The best shape of cluster for the t–J model on the two-leg ladder at n = 2/3

Spin-½ electrons move on an infinite one-dimensional lattice with sites A and B in each cell, and the operators c are projected so that no site is doubly occupied. Each cell's bonds, with the far end's cell offset in brackets, are of two types:
  α (legs): A–A(1), B–B(1), with t = 1, J = 0.5
  β (rungs): A–B, with t = 0.5, J = 0.12
Each site has three bonds.

  H = Σ_bonds [−t T_ij + J(S_i·S_j − (1/4) n_i n_j)],

with T_ij = Σ_σ (c†_iσ c_jσ + h.c.), n_i = n_i↑ + n_i↓ and S_i the spin at i. There are n = 2/3 electrons per site, or 4/3 per cell, and e is the ground-state energy per site.

Which of these clusters of eight sites gives the highest lower bound on e? Sites are named by position, so B1 is site B of cell 1.
  (a) A0 B0 A1 A2 B2 B3 A4 B4
  (b) A0 B0 A1 A2 A3 A4 B4 A5
  (c) A0 A1 B1 A2 A3 A4 B4 A5
  (d) A0 A1 A2 A3 B3 A4 A5 A6
  (e) A0 B0 A1 A2 B2 A3 B3 B4
  (f) A0 A1 A2 B2 A3 B3 A4 A5
  (g) A0 A1 B1 A2 B2 A3 B3 A4
  (h) A0 A1 B1 A2 B2 A3 B3 B4
  (i) A0 B0 A1 B1 A2 B2 A3 B3

Bounds are rounded outwards (lower ones down, upper ones up). Gaps come from the printed numbers.

Averaging a ground state over the lattice's symmetries keeps its energy and gives equivalent terms equal means. All sites are equivalent. So if a cluster operator h has the same total coefficient, for each type of term, as one cell of H − μ Σ n_i, then 2e − (4/3)μ = ⟨h⟩, which is at least the lowest level λ of h over all sectors of particle number and Sᶻ. Each bound has its own best μ, and a cluster's means refer to a mixture of the lowest states of h with the right density. A cell has two α bonds and one β bond, so with the sites numbered as listed, equal weights are:
cluster | bonds | shape | weight of a bond (α, β) | of a site
(a) | α 13 34 56 68, β 12 45 78 | path | 1/2, 1/3 | 1/4
(b) | α 13 34 45 56 68, β 12 67 | tree | 2/5, 1/2 | 1/4
(c) | α 12 24 45 56 68, β 23 67 | tree | 2/5, 1/2 | 1/4
(d) | α 12 23 34 46 67 78, β 45 | tree | 1/3, 1 | 1/4
(e) | α 13 34 46 57 78, β 12 45 67 | 4-ring, four dangling sites | 2/5, 1/3 | 1/4
(f) | α 12 23 35 46 57 78, β 34 56 | 4-ring, four dangling sites | 1/3, 1/2 | 1/4
(g) | α 12 24 35 46 57 68, β 23 45 67 | two 4-rings, two dangling sites | 1/3, 1/3 | 1/4
(h) | α 12 24 35 46 57 78, β 23 45 67 | two 4-rings, two dangling sites | 1/3, 1/3 | 1/4
(i) | α 13 24 35 46 57 68, β 12 34 56 78 | three 4-rings | 1/3, 1/4 | 1/4

Upper bounds come from trial states. Uncorrelated sites, filled at random, have energy −14/225. A Fermi sea with one fixed spin direction on each site (a net spin of 0.33 per site) gives e ≤ −0.5744. Matrix-product states of bond dimension 16, 40 and 100 give e ≤ −0.6940, −0.7078 and −0.7125. A gap is the distance from a lower bound to −0.7125, relative to the energy −14/225 + 0.7125 ≈ 0.6503 gained over the uncorrelated sites.

Each bound is at its best μ. N lists the particle numbers in one optimal mixture, with uncertified probabilities.
cluster | equal weights | optimized weights | gap | N | seconds
(a) | −0.9017 | −0.8851 | 27% | 5 (0.67), 6 (0.33) | 0.6
(b) | −0.8539 | −0.8252 | 17% | 5 (0.67), 6 (0.33) | 1
(c) | −0.8398 | −0.8124 | 15% | 5 (0.67), 6 (0.33) | 0.7
(d) | −0.8761 | −0.8119 | 15% | 5 (0.67), 6 (0.33) | 0.9
(e) | −0.8495 | −0.8038 | 14% | 5 (0.67), 6 (0.33) | 2
(f) | −0.8205 | −0.7762 | 9.8% | 5 (0.67), 6 (0.33) | 0.9
(g) | −0.7978 | −0.7668 | 8.3% | 5 (0.67), 6 (0.33) | 0.7
(h) | −0.7875 | −0.7731 | 9.3% | 5 (0.67), 6 (0.33) | 0.6
(i) | −0.7858 | −0.7708 | 9.0% | 5 (0.67), 6 (0.33) | 0.5

Cluster (g) is best after optimization, while with equal weights (i) is best. More bonds do not settle it: (i) has 10, against 9 in (g). Reweighting helps (d) most, by 0.0642.

The weights of (a), at μ = 0.62, round to
  h = −0.83(T_13 + T_68)/2 − 1.17(T_34 + T_56)/2 − 0.19(T_12 + T_78)/2 − 0.31 T_45 + 0.37(S_1·S_3 + S_6·S_8)/2 + 0.63(S_3·S_4 + S_5·S_6)/2 + 0.05(S_1·S_2 + S_7·S_8)/2 + 0.07 S_4·S_5 − 0.12(n_1 n_3 + n_6 n_8)/2 − 0.13(n_3 n_4 + n_5 n_6)/2 − 0.02(n_1 n_2 + n_7 n_8)/2 − 0.01 n_4 n_5 − 0.21(n_1 + n_8)/2 − 0.02(n_2 + n_7)/2 − 0.61(n_3 + n_6)/2 − 0.4(n_4 + n_5)/2.
With 0, 1, 2, … electrons the lowest levels are about 0.00, −1.08, −1.98, −2.36, −2.581, −2.597, −2.596, −2.41, −2.08. The proved minimum gives e ≥ [−2.5975 + 0.62 × 4/3]/2 ≥ −0.8855. A separate certificate, not shown, has less rounded coefficients, and its own minimum over all particle numbers gives −0.8851.

The weights of (i), at μ = 0.48, round to
  h = −1.13(T_13 + T_24 + T_57 + T_68)/4 − 0.87(T_35 + T_46)/2 − 0.1(T_12 + T_78)/2 − 0.4(T_34 + T_56)/2 + 0.58(S_1·S_3 + S_2·S_4 + S_5·S_7 + S_6·S_8)/4 + 0.42(S_3·S_5 + S_4·S_6)/2 − 0.03(S_1·S_2 + S_7·S_8)/2 + 0.15(S_3·S_4 + S_5·S_6)/2 − 0.14(n_1 n_3 + n_2 n_4 + n_5 n_7 + n_6 n_8)/4 − 0.11(n_3 n_5 + n_4 n_6)/2 − 0.13(n_1 n_2 + n_7 n_8)/2 + 0.1(n_3 n_4 + n_5 n_6)/2 − 0.05(n_1 + n_2 + n_7 + n_8)/4 − 0.91(n_3 + n_4 + n_5 + n_6)/4.
The levels are about 0.00, −0.95, −1.66, −1.92, −2.145, −2.181, −2.183, −2.02, −1.75. The proved minimum gives e ≥ [−2.1827 + 0.48 × 4/3]/2 ≥ −0.7714. A separate certificate with less rounded coefficients gives −0.7708.

For (g), at μ = 0.48, h is the sum over rows of the coefficient times the average of the operators.
operators | equal share | mean at equal shares (uncertified) | optimized coefficient, rounded
T_ij on α bonds, total −2:
  T_12, T_68 | 1/3 | 0.65 | −0.52
  T_24, T_46 | 1/3 | 0.54 | −1.19
  T_35, T_57 | 1/3 | 0.64 | −0.29
T_ij on β bonds, total −0.5:
  T_23, T_67 | 2/3 | 0.20 | −0.28
  T_45 | 1/3 | 0.14 | −0.22
S_i·S_j on α bonds, total 1:
  S_1·S_2, S_6·S_8 | 1/3 | −0.20 | 0.23
  S_2·S_4, S_4·S_6 | 1/3 | −0.15 | 0.66
  S_3·S_5, S_5·S_7 | 1/3 | −0.22 | 0.11
n_i n_j on α bonds, total −0.25:
  n_1 n_2, n_6 n_8 | 1/3 | 0.33 | −0.09
  n_2 n_4, n_4 n_6 | 1/3 | 0.34 | −0.09
  n_3 n_5, n_5 n_7 | 1/3 | 0.33 | −0.07
S_i·S_j on β bonds, total 0.12:
  S_2·S_3, S_6·S_7 | 2/3 | −0.02 | 0.01
  S_4·S_5 | 1/3 | −0.01 | 0.11
n_i n_j on β bonds, total −0.03:
  n_2 n_3, n_6 n_7 | 2/3 | 0.42 | −0.04
  n_4 n_5 | 1/3 | 0.40 | 0.01
n_i, total −0.96:
  n_1, n_8 | 1/4 | 0.70 | −0.08
  n_2, n_6 | 1/4 | 0.61 | −0.44
  n_3, n_7 | 1/4 | 0.71 | −0.02
  n_4 | 1/8 | 0.67 | −0.34
  n_5 | 1/8 | 0.61 | −0.08
The levels are about 0.00, −1.19, −1.78, −2.00, −2.138, −2.174, −2.174, −2.07, −1.72. The proved minimum gives e ≥ [−2.1745 + 0.48 × 4/3]/2 ≥ −0.7673. A separate certificate with less rounded coefficients gives −0.7668. Equal weights let ⟨T_12⟩ exceed ⟨T_24⟩ by 0.11, and the optimum brings both to about 0.56.

The gap 0.0543 of (g) splits among the terms of H by the difference of their uncertified means:
term | coefficient per site | mean in the bound | in the best trial state | part of the gap
T_ij on α bonds | −1 | 0.55787 | 0.52207 | 0.036
T_ij on β bonds | −0.25 | 0.24845 | 0.20327 | 0.011
S_i·S_j on α bonds | 0.5 | −0.18397 | −0.16700 | 0.008
n_i n_j on α bonds | −0.125 | 0.37242 | 0.38171 | −0.001
S_i·S_j on β bonds | 0.06 | −0.02992 | −0.03309 | −0.0002
n_i n_j on β bonds | −0.015 | 0.42841 | 0.43426 | −0.00009

Two shapes can share H, each adding its own λ. Pairing (g) with (i) gives −0.7667, and pairing it with (a), (b), (c), (d), (e), (f) or (h) gains nothing at this precision.

Result: −0.7667 ≤ e ≤ −0.7125, a gap of 8.3%. The lower bound comes from pairing (g) with (i), by a separate certificate that is not shown. The best mean-field energy found, −0.5744, is too high by 0.1381 to 0.1923.

With J tripled, the optimized bounds become (a) −1.2310, (b) −1.1349, (c) −1.1153, (d) −1.1162, (e) −1.1204, (f) −1.0844, (g) −1.0771, (h) −1.0841 and (i) −1.0876, so the lead is unchanged.